The 4dσ level of SN²²⁺ at R = 2 bohr

An electron in ℝ³ has H = −½Δ − 16/r_A − 7/r_B in atomic units, with A and B fixed 2 apart. In ξ = (r_A+r_B)/2 and η = (r_B−r_A)/2, 4dσ has axial angular momentum m = 0, one node in ξ and 2 nodes in η. We enclose the 4dσ eigenvalue E.

Bounds are rounded outwards (lower ones down, upper ones up). Gaps and percentages come from the printed numbers, unless stated otherwise.

At R = 0 the level is the 4d state of charge 23, at −529/32. 2sσ, 3pσ and 4dσ never cross, so at large R they end at −32 (n = 2 on A), −128/9 (n = 3 on A) and −8 (n = 4 on A), 4dσ with parabolic numbers n₁ = 1, n₂ = 2.

With E = −(1/2)p², 2r_Ar_B(H−E) splits into
X = −∂(ξ²−1)∂ + p²(ξ²−1) − 46ξ on ξ > 1 and Y = −∂(1−η²)∂ + p²(1−η²) − 18η on |η| < 1.
Let α be X's second eigenvalue, and β Y's third. Both grow with p, and they cancel at the p of 4dσ. So any p and λ with α ≥ λ ≥ −β prove E ≥ −(1/2)p², and the reverse inequalities prove the reverse.

For a lower bound take p = 5.1 and λ = −24.5, and put ν = 46/2p = 230/51 and x = 10.2(ξ−1). Expand in Laguerre functions, f = e^(−x/2) Σ cₖLₖ(x). X is the diagonal 20.4(k+1/2) − ν(ν−1) − 46, plus D†D with D = x d/dx + x/2 − 179/51. D†D is a sum of squares that link neighbouring k. Dropping the squares that reach k ≥ 4 can only lower X + 24.5. It leaves a diagonal tail ≥ 54.4 and this form, exact in the proof and rounded here:
−27.13c₀² − 6.729c₁² + 13.67c₂² + 34.07c₃² + (3.510c₀ + c₁)² + (2.510c₁ + 2c₂)² + (1.510c₂ + 3c₃)².
Gaussian elimination, here and below on the exact form, gives the pivots −14.8 (c₀), 1.40 (c₁), 1.98 (c₂), 32.7 (c₃). Each negative one counts an eigenvalue under λ, and with one negative pivot, α ≥ −24.5.

On series Σ (2l+1)uₗPₗ(η) of Legendre polynomials, Y − 24.5 has the form Σ [(2l+1)(l²+l−42.5)uₗ² + 18(l+1)(uₗ−uₗ₊₁)² + 26.01(l+1)(l+2)(uₗ−uₗ₊₂)²/(2l+3)]. Dropping the squares that reach l ≥ 8 leaves a tail ≥ 29.5 and this symmetric 8×8 band matrix:
l | diagonal | to l+1 | to l+2 | pivot
0 | −7.16 | −18 | −17.34 | −7.16
1 | −36.29 | −36 | −31.21 | 8.96
2 | −30.57 | −54 | −44.59 | 4.99
3 | 1.512 | −72 | −57.8 | −259
4 | 75.02 | −90 | −70.94 | 67.1
5 | 202.3 | −108 | −84.03 | 210
6 | 298.4 | −126 | – | 145
7 | 412.5 | – | – | 162
With 2 negative pivots, β ≥ 24.5 and E ≥ −(1/2)(5.1)² ≥ −13.01.

For an upper bound keep every square, but set the coefficients with k ≥ 4 or l ≥ 8 to zero, which can only raise α and β. At p = 5.07, λ = −24.6 and ν = 2300/507, X + 24.6 gives
−27.30c₀² − 7.023c₁² + 13.26c₂² + 33.54c₃² + (3.536c₀ + c₁)² + (2.536c₁ + 2c₂)² + (1.536c₂ + 3c₃)² + (0.5365c₃)²,
with pivots −14.8 (c₀), 1.26 (c₁), −0.876 (c₂), 67.1 (c₃), so α < −24.6. Y − 24.6 gives Σ [(2l+1)(l²+l−42.6)uₗ² + 18(l+1)(uₗ−uₗ₊₁)² + 25.7049(l+1)(l+2)(uₗ−uₗ₊₂)²/(2l+3)]:
l | diagonal | to l+1 | to l+2 | pivot
0 | −7.463 | −18 | −17.14 | −7.46
1 | −36.95 | −36 | −30.85 | 6.46
2 | −31.80 | −54 | −44.07 | 3.15
3 | −0.2321 | −72 | −57.12 | −406
4 | 72.77 | −90 | −70.10 | 3.15
5 | 199.6 | −108 | −83.05 | 28.6
6 | 392.3 | −126 | – | −15331
7 | 662.9 | – | – | 676
With 3 negative pivots, β < 24.6 and E < −12.85.

Keeping N Laguerre and L Legendre terms, and tuning p, gives these bounds on E. The spreads are the distances between the two bounds on α, and on β, at the true p.
N | L | α spread | β spread | lower | upper | gap/(−E) | time
0 | 0 | – | – | −51.5 | none | – | 5 ms
3 | 4 | 0.2 | 15 | −21.8 | −12.6 | 71% | 9 ms
3 | 6 | 0.2 | 0.6 | −13.29 | −12.87 | 3.3% | 10 ms
4 | 8 | 0.0002 | 0.06 | −12.934 | −12.909 | 0.19% | 7 ms
4 | 10 | 0.0002 | 0.001 | −12.91272 | −12.91219 | 0.0041% | 10 ms
5 | 12 | 1×10⁻⁷ | 9×10⁻⁶ | −12.9122526 | −12.9122489 | 2.9×10⁻⁵% | 9 ms
5 | 14 | 1×10⁻⁷ | 3×10⁻⁸ | −12.912249228 | −12.912249158 | 5.4×10⁻⁷% | 8 ms
The first row, with no squares, solves 6p + 23/p − 529/p² = 58. With long cuts but one whole group of squares omitted, the bound is −25.5 without p²(1−η²) (97% too low), −20.3 without 18(1−η) (57% too low) and −15.4 without D†D (19% too low).

Uncertified, the eigenfunctions of X and Y for 4dσ have ⟨ξ⟩ = 1.351, ⟨ξ²⟩ = 1.908, ⟨η⟩ = −0.763 and ⟨η²⟩ = 0.679. So ⟨1/r_A⟩ = (1.351 − 0.763)/(1.908 − 0.679) = 0.478, ⟨1/r_B⟩ = (1.351 + 0.763)/(1.908 − 0.679) = 1.72. Their unrounded values give ⟨−½Δ⟩ = 6.80 and, by the virial theorem, dE/dR = 3.1.

Going through the components of 4d, cuts that reach a gap of 0.01% before rounding give:
level | ξ, η nodes | p | N | L | E
4dσ | 1, 2 | 5.1 | 4 | 10 | [−12.913, −12.912]
4dπ | 1, 1 | 4.8 | 4 | 10 | [−11.297, −11.296]
4dδ | 1, 0 | 4.7 | 4 | 8 | [−10.823, −10.821]
This proves 4dσ < 4dπ < 4dδ.